Bound states of a waveguide link with two leads

· · ← A · · · · ·
· · · B · · · · ·
C D E F G H I J K
L M N O · · P · ↓
· Q · · · · · · ·

The lettered columns are 1, 3, 1, 2, 3, 1, 1, 3 and 3 wide, and the rows, from the top, 1, 3, 3, 3 and 3 high. Each arrow continues its row or column to infinity. With hard walls, bound the eigenvalues λₙ of −∇² below the continuum.

Bounds are rounded outwards (lower ones down, upper ones up). Gaps and binding energies come from the printed numbers.

The leads are 1 and 3 wide, so the continuum's edge is π²/9 = 1.096623. Hersch's method gives each shared border its own number p, and adds p∫ψ² over that border to the energy on one side and −p∫ψ² on the other, which changes nothing in total. Each piece then separates into intervals with these Robin coefficients at their ends (∞ at walls), and λ₁ is at least the lowest piece's level. The table gives each interval's two coefficients and its ground state, with rounded constants and coordinates measured within the piece, and adds up the exact levels, each rounded down.

piece | x ends: ground state | y ends: ground state | level ≥
A | (3.08, ∞): sin(1.36(2−x)) | (−1.44, ∞): sinh(1.20(1−y)) | 1.856 − 1.442 = 0.414
B | (∞, ∞): sin(πx/2) | (−1.43, 1.44): sinh(1.43(3−y) + 2.8) | 2.467 − 2.045 = 0.422
C | (∞, −0.91): sin(0.515x) | (−0.18, ∞): sin(0.374(3−y)) | 0.265 + 0.139 = 0.404
D | (0.91, 0.01): sin(0.395x + 0.41) | (−0.05, ∞): sin(0.490(3−y)) | 0.156 + 0.239 = 0.395
E | (−0.01, 0.15): cos(0.364x + 0.027) | (−0.01, ∞): sin(0.517(3−y)) | 0.132 + 0.267 = 0.399
F | (−0.15, 0.83): sin(0.383(2−x) + 0.43) | (0.14, 1.43): sin(0.502(3−y) + 0.34) | 0.146 + 0.251 = 0.397
G | (−0.83, 0.81): cosh(0.830(3−x) + 2.2) | (∞, ∞): sin(πy/3) | −0.690 + 1.096 = 0.406
H | (−0.81, 0.73): cosh(0.830(1−x) + 1.4) | (∞, ∞): sin(πy/3) | −0.689 + 1.096 = 0.407
I | (−0.73, 0.83): sinh(0.700(1−x) + 1.2) | (3.07, ∞): sin(0.947(3−y)) | −0.491 + 0.897 = 0.406
J | (−0.83, 0.53): cosh(0.832(3−x) + 0.75) | (∞, ∞): sin(πy/3) | −0.694 + 1.096 = 0.402
K | (−0.53, ∞): sinh(0.471(3−x)) | (0.83, ∞): sin(0.793(3−y)) | −0.222 + 0.628 = 0.406
L | (∞, −0.99): sin(0.173x) | (∞, 0.18): sin(0.618y) | 0.029 + 0.382 = 0.411
M | (0.99, 0.16): sin(0.480x + 0.45) | (0.84, 0.05): sin(0.412y + 0.46) | 0.230 + 0.169 = 0.399
N | (−0.16, 0.34): cos(0.344x + 0.44) | (∞, 0.01): sin(0.530y) | 0.118 + 0.280 = 0.398
O | (−0.34, ∞): sin(0.475(2−x)) | (∞, −0.14): sin(0.415y) | 0.225 + 0.172 = 0.397
P | (∞, ∞): sin(πx) | (∞, −3.07): sinh(3.07y) | 9.869 − 9.425 = 0.444
Q | (∞, ∞): sin(πx/3) | (∞, −0.84): sinh(0.828y) | 1.096 − 0.687 = 0.409

The lead at A, with p = −3.08, has π² − 3.08² ≥ 0.383 and the lead at K, with p = −0.83, has π²/9 − 0.83² ≥ 0.407. So λ₁ ≥ 0.383.

Cutting off a lead 1.5 widths down with a Robin wall of coefficient κ leaves a tail that costs at least its threshold minus κ². So λₙ is at least the smaller of that and the cut region's n-th level, which finite elements bound by Lehmann–Goerisch. The same functions, with tails that decay at the rate κ, give upper bounds. Binding is the edge minus the upper bound.

n | widest lead's κ | lower | upper | binding/edge | gap/binding
1 | 0.8211 | 0.422196 | 0.422199 | 61.5% | 0.00044%
2 | 0.4717 | 0.873956 | 0.873987 | 20.3% | 0.014%
3 | 0.282 | 1.01699 | 1.01703 | 7.26% | 0.050%

Neumann cuts at the arrows' tails (Robin ones in narrower leads) leave level 4 at or above 1.129, so exactly three levels lie below the edge. The maps give the trial probabilities in percent (uncertified), with the sign of ψ, or ± where both signs matter.

n = 1, with under 1% in the leads:
 ·  ·  · <1  ·  ·  ·  ·  ·
 ·  ·  · <1  ·  ·  ·  ·  ·
 1 25 11  9  1 <1 <1 <1 <1
 1 34 11  6  ·  · <1  ·  ·
 ·  1  ·  ·  ·  ·  ·  ·  ·

n = 2, with under 1% in the leads:
  ·   ·   ·  <1   ·   ·   ·   ·   ·
  ·   ·   ·  +1   ·   ·   ·   ·   ·
 −1  ±6  +9 +33 +10  <1  <1  <1  <1
 −2 −28  ±1  +5   ·   ·  <1   ·   ·
  ·  −4   ·   ·   ·   ·   ·   ·   ·

n = 3, with 27% in the leads:
  ·   ·   ·  <1   ·   ·   ·   ·   ·
  ·   ·   ·  <1   ·   ·   ·   ·   ·
 <1  <1  <1  <1  +1  +1  +3 +23 +45
 <1  <1  <1  <1   ·   ·  <1   ·   ·
  ·  <1   ·   ·   ·   ·   ·   ·   ·